Bounds on the spin states of a triangle of two-orbital ions with two electrons

The cluster has six orbitals and two electrons, with model parameters in eV:
- ions A, B and C: orbitals a and b at ε = 0, with b raised by 0.5; U = 5, J = 0.8
Each atom has Σ εᵢnᵢ + U Σ nᵢ↑nᵢ↓, plus Kanamori's (U − 5J/2)nᵢnⱼ − 2J Sᵢ·Sⱼ + J(c†ᵢ↑c†ᵢ↓cⱼ↓cⱼ↑ + h.c.) for each pair of its orbitals. The hopping −t Σσ (c†ᵢσ cⱼσ + h.c.) has t = 0.6 for A(a)–B(a), B(a)–C(a) and A(a)–C(a).

E(S) is this finite model's lowest energy with total spin S. Which spin is lowest, and how much of the Hilbert space does a proof need?

Bounds are rounded outwards (lower ones down, upper ones up, after a tiny safety margin that can shift even round values). Unless stated otherwise, differences and percentages come from the printed numbers, and those marked ≤ are rounded up.

Write n(s) for an atom with n electrons and spin s. The atomic multiplets used below are
- A, B and C: 0(0) at 0; 1(1/2) at 0; 2(0) at 4.557 and 6.443

Sort the states of spin S into classes by the multiplet on each atom, merging classes that differ by a symmetry of the bond pattern. If a state's parts have lengths xₖ, then ⟨H⟩ ≥ Σ fₖxₖ² − 2Σ τₖₗxₖxₗ, where fₖ is class k's atomic energy and τₖₗ, for l < k, is the norm of the hopping between two classes. So this comparison matrix's lowest eigenvalue bounds E(S) from below. H also conserves the parity of the electron count in each of {A(a), B(a), C(a)}, A(b), B(b) and C(b), so each parity sector can have its own matrix, and E(S) is at least the least of their bounds. Numerically a lowest state lies in (even, even, even, even) for S = 0 and 1. There the matrix has three classes for S = 0 and one class for S = 1. Hopping within a class lowers f by the amount shown.

class | A B C | f | τ to earlier rows, S = 0 | τ to earlier rows, S = 1 | x² at the bound, S = 0 | true weight
1 | 1(1/2) 1(1/2) 0(0) | 0 | 1.20 within | 0.600 within | 0.936 | 0.936
2 | 2(0) 0(0) 0(0) | 4.557 | 1.48 to 1 | no such state | 0.054 | 0.054
3 | 2(0) 0(0) 0(0) | 6.443 | 0.823 to 1 | no such state | 0.010 | 0.010

With their entries unrounded, the matrices' lowest eigenvalues are at least −1.6394 and −0.6001. Next, keep all states below a cut in f. Alone they give an upper bound. Keeping their coupling to the rest, whose own block is replaced by floors from its comparison matrix, gives a lower bound. For S = 0 the cuts keep 9, 12 and 18 of 21 states. The last row is a verified diagonalization, and the others took 0.06 s in all.

method | E(0) | E(1)
classes by charge alone | ≥ −1.664 | ≥ −0.786
classes by multiplet | ≥ −1.640 | ≥ −0.601
classes by multiplet and parity | ≥ −1.640 | ≥ −0.601
cut at 1 eV | [−1.640, −1.199] | [−0.601, −0.599]
cut at 3 eV | [−1.640, −1.199] | [−0.601, −0.599]
cut at 6 eV | [−1.640, −1.560] | [−0.601, −0.599]
all states | [−1.6394, −1.6393] | [−0.6001, −0.5999]

For S = 0 the multiplet bound in the sector shown is tight to 10⁻⁶ eV before rounding. The ground state is a singlet, and the triplet is 1039.2 to 1039.5 meV higher. Given its upper bound, the rows down to classes by charge alone already exclude the other spin shown.

With every hopping scaled, the bound by multiplet and parity and a numerical eigenvector give these brackets.

factor | E(0) | E(1) | width/|E(0)|
0.25 | [−0.33440, −0.33439] | [−0.15001, −0.14999] | ≤0.01%
0.5 | [−0.72783, −0.72782] | [−0.30001, −0.29999] | ≤0.01%
1.5 | [−2.65479, −2.65478] | [−0.90001, −0.89999] | ≤0.01%
2 | [−3.72966, −3.72965] | [−1.34755, −1.34754] | ≤0.01%